Exactly solvable pieces for the spin-1 Heisenberg model on the pendant-spin NbO net, J = (1, 1)

Spins 1 sit on the infinite NbO net with one extra site hanging from every site. Its 3D cell has six sites (A1 to A3, B1 to B3), and A2(−1,−1,0) is A2 shifted by (−1,−1,0) cells. Each cell's nine bonds form two symmetry classes:
class 1, J₁ = 1: A1–A2, A1–A2(−1,−1,0), A1–A3(−1,0,0), A1–A3(0,0,1), A2–A3, A2–A3(0,1,1) (making a connected net)
class 2, J₂ = 1: A1–B1, A2–B2, A3–B3 (to the pendant sites, making dimers)
H = Σ J Sᵢ·Sⱼ counts each bond once, with ħ = 1. Bound the ground-state energy per site, e.

Decimal bounds are rounded outwards (lower ones down, upper ones up). Gaps and percentages come from the printed numbers.

Let cₖ be the mean of ⟨S·S⟩ over class k. The classes have 1 and 1/2 bonds per site, so e = c₁ + (1/2)c₂. An operator inequality on a small piece, averaged over its symmetry copies, constrains c₁ and c₂ in any state. Minimizing e under such constraints gives a lower bound. A piece's sites are numbered as listed, and a sum of spins shares its letter with its quantum number.

Single bonds allow −2 ≤ c₁, c₂ ≤ 1, so e ≥ −3, with the optimum c = (−2, −2).

Stars.
(a) On the three-arm star {A1, A2, B1, A3(−1,0,0)}, K = S₂+S₃+S₄ and T = S₁+K give S₁·K = (1/2)T(T+1) − (1/2)K(K+1) − 1, with minimum −4 at (K, T) = (3, 2) (next −3 at (2, 1), then −2 at (1, 0)). Its bonds 1–2, 1–4 (class 1) and 1–3 (class 2) give 2c₁ + c₂ ≥ −4, which the last optimum's −6 violates.
By (a), e = (1/2)(2c₁ + c₂) ≥ −2, now at c = (−1, −2).

Trial states give upper bounds.
Put A2, B1 and B3 down and A1, A3 and B2 up, reversing with each step along the first, second or third axis. Then 6 of 6 and 3 of 3 bonds are antiparallel, so c = (−1, −1) and e ≤ −3/2 = −1.5.
On each antiparallel bond, with i up and j down, now apply exp(−2iθ SˣᵢSʸⱼ), and write s = sin θ, u = cos θ. These gates commute, and a partner of spin S shortens a site's mean spin by u^(2S). Summing 2S over a site's partners gives m = 10 (A1, A2, A3) and 2 (B1, B2, B3). With g = uᵐ⁻¹, a gated bond's ⟨S·S⟩ is multiplied by gᵢgⱼ + s(gᵢ + gⱼ):
  c₁ = −u¹⁸ − 2su⁹
  c₂ = −u¹⁰ − su − su⁹
At s = 0.12, c ≈ (−1.10245, −1.16159) and e ≤ −1.6832.

Each row keeps the pieces above it, except in the last column. Gaps run from the exact fractions above to the −1.6832 of the gated state, relative to its magnitude.
pieces added | inequalities kept for these pieces (the strongest for each left side) | e ≥ | gap | e ≥ from these and single bonds
single bonds | 4 | −3.0000 | 78% | −3.0000
stars | 5 | −2.0000 | 19% | −2.0000
Of the inequalities kept in all rows together, four aren't printed above, as no bound in the table needs them.

So −2.0000 ≤ e ≤ −1.6832. With e ≤ −1.6832, the inequalities above force c₁ ≤ −0.683; c₂ ≤ 0.634.

Varying J₂ alone also uses:
  4c₁ ≥ −5, from equal weights on the four-arm star {A1, A2, A3(−1,0,0), A3(0,0,1), A2(−1,−1,0)}
  4c₁ + c₂ ≥ −6, from equal weights on the five-arm star {A1, A2, B1, A3(−1,0,0), A3(0,0,1), A2(−1,−1,0)}
The bound is then a broken line:
J₂ | optimal c | e ≥
0 to 1/2 | (−5/4, −1) | −5/4 − (1/2)J₂
1/2 to 2 | (−1, −2) | −1 − J₂